The magnetization curve of the spin-(½, ½, 5/2, ½) Heisenberg chain of linked three-pointed stars

Each cell n ∈ ℤ has spins aₙ, bₙ, cₙ and dₙ of lengths ½, ½, 5/2 and ½ (ħ = 1), and

H = H₀ − h Sᶻ_total, with H₀ = Σₙ [aₙ·bₙ + bₙ·cₙ + bₙ·dₙ + 0.5 dₙ·aₙ₊₁].

Bound M, the ground state's Sᶻ per cell, for h ≥ 0.

Bounds on energies, M and h are rounded outwards (lower ones down, upper ones up). Widths come from the printed bounds.

Let e(h) be the ground-state energy per cell. At h = 3.6, the translates of

K = a₂·b₂ + b₁·c₁ + b₁·d₁ + 0.5 d₁·a₂ − 3.6 aᶻ₂ − 3 bᶻ₁ − 0.6 bᶻ₂ − 3.6 cᶻ₁ − 3.6 dᶻ₁

add up to H. The cluster also holds a₁, which this operator leaves free but the sectors count. The lowest sectors of K begin at −12.944 for total Sᶻ = 2 (26 states), −12.956 for 3 (16), −12.956 for 4 (6) and −12.525 for 5 (1). So e(3.6) ≥ −12.956.

Below, L ≤ e comes in the same way from clusters of up to nine spins, with optimized weights. These are separate certificates, which are not printed, and L(3.6) = −12.93498 improves on the bound from K. A matrix-product state with ⟨H₀⟩ ≤ ε and magnetization m (both rounded safely) gives e ≤ U = ε − hm, rounded up. Reversing all spins shows that M ≥ 0 for h > 0. A ground state at h is a trial state at h′, so (h′ − h)M ≤ U(h) − L(h′), and the best h′ on each side gives the last column. A cluster certificate proves M = 4 for h > 4.021.

h | ε | m | U | L | proved M
0 | −2.4459 | 0 | −2.4459 | −2.462 | within ±2.23
0.4 | −2.13496 | 3 | −3.33496 | −3.33532 | 2.18 to 3.01
0.8 | −2.13496 | 3 | −4.53496 | −4.53513 | 2.99910 to 3.00001
1.2 | −2.13496 | 3 | −5.73496 | −5.73505 | 2.99957 to 3.00001
1.6 | −2.13496 | 3 | −6.93496 | −6.935 | 2.99978 to 3.00001
2 | −2.13496 | 3 | −8.13496 | −8.13498 | 2.99990 to 3.00002
2.4 | −2.13496 | 3 | −9.33496 | −9.33498 | 2.99995 to 3.00002
2.8 | −2.13496 | 3 | −10.53496 | −10.53498 | 2.99997 to 3.00003
3.2 | −2.13496 | 3 | −11.73496 | −11.73498 | 2.99998 to 3.00005
3.6 | −2.13496 | 3 | −12.93496 | −12.93498 | 2.99998 to 3.00068
4 | −2.13496 | 3 | −14.13496 | −14.13523 | 2.99 to 3.98
4.4 | 1.875 | 4 | −15.725 | −15.725 | 4

The trial energy −2.13496 − 3h exceeds L(0.8) by at most 0.00017 and L(3.6) by at most 0.00002, so 3 − 0.00017/(h − 0.8) ≤ M ≤ 3 + 0.00002/(3.6 − h) in between. For 1.3 ≤ h ≤ 3.1, this keeps M within 2.99966 to 3.00004, where 3 is 3/4 of saturation. The trial state at h = 0.4 has, averaged over n, ⟨aᶻₙ⟩ = 0.479, ⟨bᶻₙ⟩ = −0.370, ⟨cᶻₙ⟩ = 2.412, ⟨dᶻₙ⟩ = 0.479, ⟨aₙ·bₙ⟩ = −0.329, ⟨bₙ·cₙ⟩ = −1.590, ⟨bₙ·dₙ⟩ = −0.329 and ⟨dₙ·aₙ₊₁⟩ = 0.227.

At h = 2.4, the rows 2 and 3.6 give (−8.13498 + 9.33496)/0.4 ≤ M ≤ (−9.33496 + 12.93498)/1.2. That interval depends on the cluster (a run of sites in the order a₁, b₁, c₁, d₁, a₂, …) as follows. The row a₁…b₂ beats the −12.956 of K on the same cluster, because K has simple weights in place of the optimal ones.

best of up to three clusters of each length, by the sum of both L | L(2) | L(3.6) | M(2.4) | width, as a part of saturation | time
a₁…a₂ | −8.13559 | −12.9379 | 2.9984 to 3.0025 | 0.10% | 0.07 s
a₁…b₂ | −8.13529 | −12.93503 | 2.99917 to 3.00006 | 0.022% | 0.08 s
d₁…b₃ | −8.135 | −12.935 | 2.99990 to 3.00004 | 0.0035% | 0.1 s
b₁…a₃ | −8.135 | −12.935 | 2.99990 to 3.00004 | 0.0035% | 0.6 s
first table (up to 9 spins) | −8.13498 | −12.93498 | 2.99995 to 3.00002 | 0.0018% | 2 s

The rounded table can't prove an exactly flat plateau, but it limits how wide one can be. A state of magnetization M has ⟨H₀⟩ ≥ L + hM for every row of the first table. To be a ground state it must lie at or below every trial energy, which is possible only between the fields listed here for chosen values of M.

M | ⟨H₀⟩ ≥ | lowest h | highest h
0 | −2.462 | 0 | (−2.13496 + 2.462)/3 ≤ 0.11
1 | −2.462 | 0 | (−2.13496 + 2.462)/(3 − 1) ≤ 0.17
2 | −2.462 | 0 | (−2.13496 + 2.462)/(3 − 2) ≤ 0.33
3 | −2.13498 | (−2.13498 + 2.4459)/3 ≥ 0.10 | (1.875 + 2.13498)/(4 − 3) ≤ 4.01